Bosons with frustrated hopping on the diamond chain at filling 1

Each site of the infinite diamond chain (each hub A is linked to the next through two B sites, which share a rung) holds any number of bosons, n = b†b. An A site (1/3 of all) has 4 side bonds, and a B site has 2 side bonds and 1 rung bond.
H = Σ_side K_ij + 3 Σ_rung K_ij + Σ u_i, with K_ij = b_i†b_j + h.c. and u = 10n(n − 1).
Bound e, the lowest energy per site at mean density ⟨n⟩ = 1.

Bounds and percentage ranges are rounded outwards (lower ends down, upper ends up). Gaps and other percentages come from the printed numbers.

Anderson's bound writes H as a sum of overlapping cluster Hamiltonians h, each at least its lowest level. A chemical potential handles the density: replacing u by v = u − 2n shifts e by −2. Each h conserves N = Σ n, so small N can be diagonalized (levels at or near the minimum are rounded down, to certified floors). For the tail of large N, h is bounded by a sum of one-site floors, since ±K_ij ≤ n_i + n_j.
A side bond, from A to B, has h = K₁₂ + ¼v₁ + 0.2v₂. On |0, 2⟩, |1, 1⟩, |2, 0⟩ it is [3.2, √2, 0; √2, −0.9, √2; 0, √2, 4]. For N = 0…2 the lowest levels are 0, −1.4512, −1.66426. For whole n the floor is 2.5n² − 4n ≥ 3n − 4.5 on A and 2n² − 3.4n ≥ 3n − 4.8 on B, so h ≥ 3N − 9.3, which is at least −0.3 from N = 3 on.
A rung bond has h = 3K₁₂ + 0.6(v₁ + v₂). On |0, 2⟩, |1, 1⟩, |2, 0⟩ it is [9.6, 3√2, 0; 3√2, −2.4, 3√2; 0, 3√2, 9.6]. For N = 0…2 the lowest levels are 0, −4.2, −4.88529. For whole n the floor is 6n² − 10.2n ≥ 8n − 12.4 on each end, so h ≥ 8N − 24.8, which is at least −0.8 from N = 3 on.
So e ≥ 2 + 4/3 × (−1.66426) + 1/3 × (−4.88529) ≥ −1.8475.

For the star of bonds around an A site, let h be 0.8u − 6.77n at the centre, plus the mean of 0.22u − 1.44n + 2.08K over its 4 side neighbours. For N = 0…10 the lowest levels are 0, −6.9345, −7.6457, −8.2223, −8.6557, −8.90945, −8.6945, −8.2417, −7.5736, −6.666, −5.4223. For whole n the floor is 8n² − 16.85n ≥ 1.32n − 10.17 on the centre and 0.55n² − 1.43n ≥ 1.32n − 3.3 on each of 4 tips, so h ≥ 1.32N − 23.37, which is at least −8.85 from N = 11 on.
For the star of bonds around a B site, let h be 0.67u − 5.2n at the centre, plus the mean of 0.1u − 0.17n + 0.96K over its 2 side neighbours, plus 0.22u − 1.19n + 1.5K for its rung neighbour. For N = 0…7 the lowest levels are 0, −5.7721, −7.4514, −7.774, −7.88159, −7.3256, −6.4467, −5.0602. For whole n the floor is 6.7n² − 14.36n ≥ 1.5n − 9.16 on the centre, 0.5n² − 1.065n ≥ 1.5n − 3.195 on each of 2 tips and 2.2n² − 4.89n ≥ 1.5n − 4.19 on one tip, so h ≥ 1.5N − 19.74, which is at least −7.74 from N = 8 on.
The stars add up to H with u replaced by u − 7.11n, so e ≥ 7.11 + 1/3 × (−8.90945) + 2/3 × (−7.88159) ≥ −1.1143.

Trial states bound e from above. The best Gutzwiller product of one-site states that was found has n = 1. On-site energy 0 and hopping 0 give e ≤ 0.0000. Products of clusters of 2 and 1 sites, holding all the rung bonds, give −0.5539. Matrix-product states of bond dimension 2, 4, 8 and 12 give −0.3678, −0.6772, −0.6827 and −0.6834.

In the table, a cluster's bonds first have equal weights within a class, each with its share of its ends. Then each u, n and bond gets its own weight. The chemical potential is optimized for every entry. Sectors up to the listed N (lower for a row's smaller clusters) are certified one by one. A double star is a bond and every bond that touches it. A star's rim is the bonds among its tips. 'With all neighbours' adds every adjacent site, and all bonds among them. An asterisk means that the tail's floor is reached, so a higher N could do better. Gaps from the reweighted bounds to −0.6834 are relative to T = 1.20, the size of the hopping energy in the matrix-product state.
clusters | sites | N ≤ | states in the largest sector | e ≥ (equal) | e ≥ (reweighted) | gap | seconds
bonds | 2, 2 | 24 | 25 | −1.8464 | −1.8395 | 96% | 0.4
pairs of adjacent bonds of one class + rung bonds | 3, 3, 2 | 6 | 28 | −1.5966 | −1.5446 | 72% | 0.3
triangles | 3 | 6 | 28 | −0.8095 | −0.8095 | 11% | 0.04
two triangles on one bond | 4 | 8 | 165 | −0.7183 | −0.7183 | 2.9% | 0.2
stars | 5, 4 | 11 | 1365 | −1.2102 | −1.1141 | 36% | 5
stars with their rims | 5, 4 | 11 | 1365 | −0.7526 | −0.7010 | 1.5% | 5
double stars | 6, 4 | 11 | 4368 | −0.8460 | −0.7260* | 3.6% | 62
triangles with all neighbours | 6 | 11 | 4368 | −0.7314 | −0.6920* | 0.72% | 47
bonds with all neighbours | 6, 4 | 11 | 4368 | −0.7298 | −0.6916* | 0.68% | 49

For the bonds with all neighbours, leaving the weights of n, of u or of the bonds unoptimized gives −0.7123, −0.7298 or −0.7298 (for u and the bonds the search stalled, and the equal weights' bound is given). With all weights free, also making equivalent sites agree on every P(n) up to n = 4 gives −0.6871. Thus −0.6871 ≤ e ≤ −0.6834, and the Gutzwiller bound is too high by 56% to 58% of T.

With the hopping scaled by s, using reweighted stars with their rims:
s | e ≥ | Gutzwiller e ≤ | its largest |⟨b⟩|
1/4 | −0.0520 | 0.0000 | 0
1/2 | −0.1973 | 0.0000 | 0
3/4 | −0.4189 | 0.0000 | 0
5/4 | −1.0303 | −0.0149 | 0.37
3/2 | −1.3969 (limited by the tail) | −0.1415 | 0.59
2 | −2.2131 (limited by the tail) | −0.6228 | 0.76
As e is concave in s, the true hopping energy at s = 1 is at least (−1.0303 + 0.6834)/0.25 = −1.3876 and at most (−0.6834 + 0.4189)/0.25 = −1.058.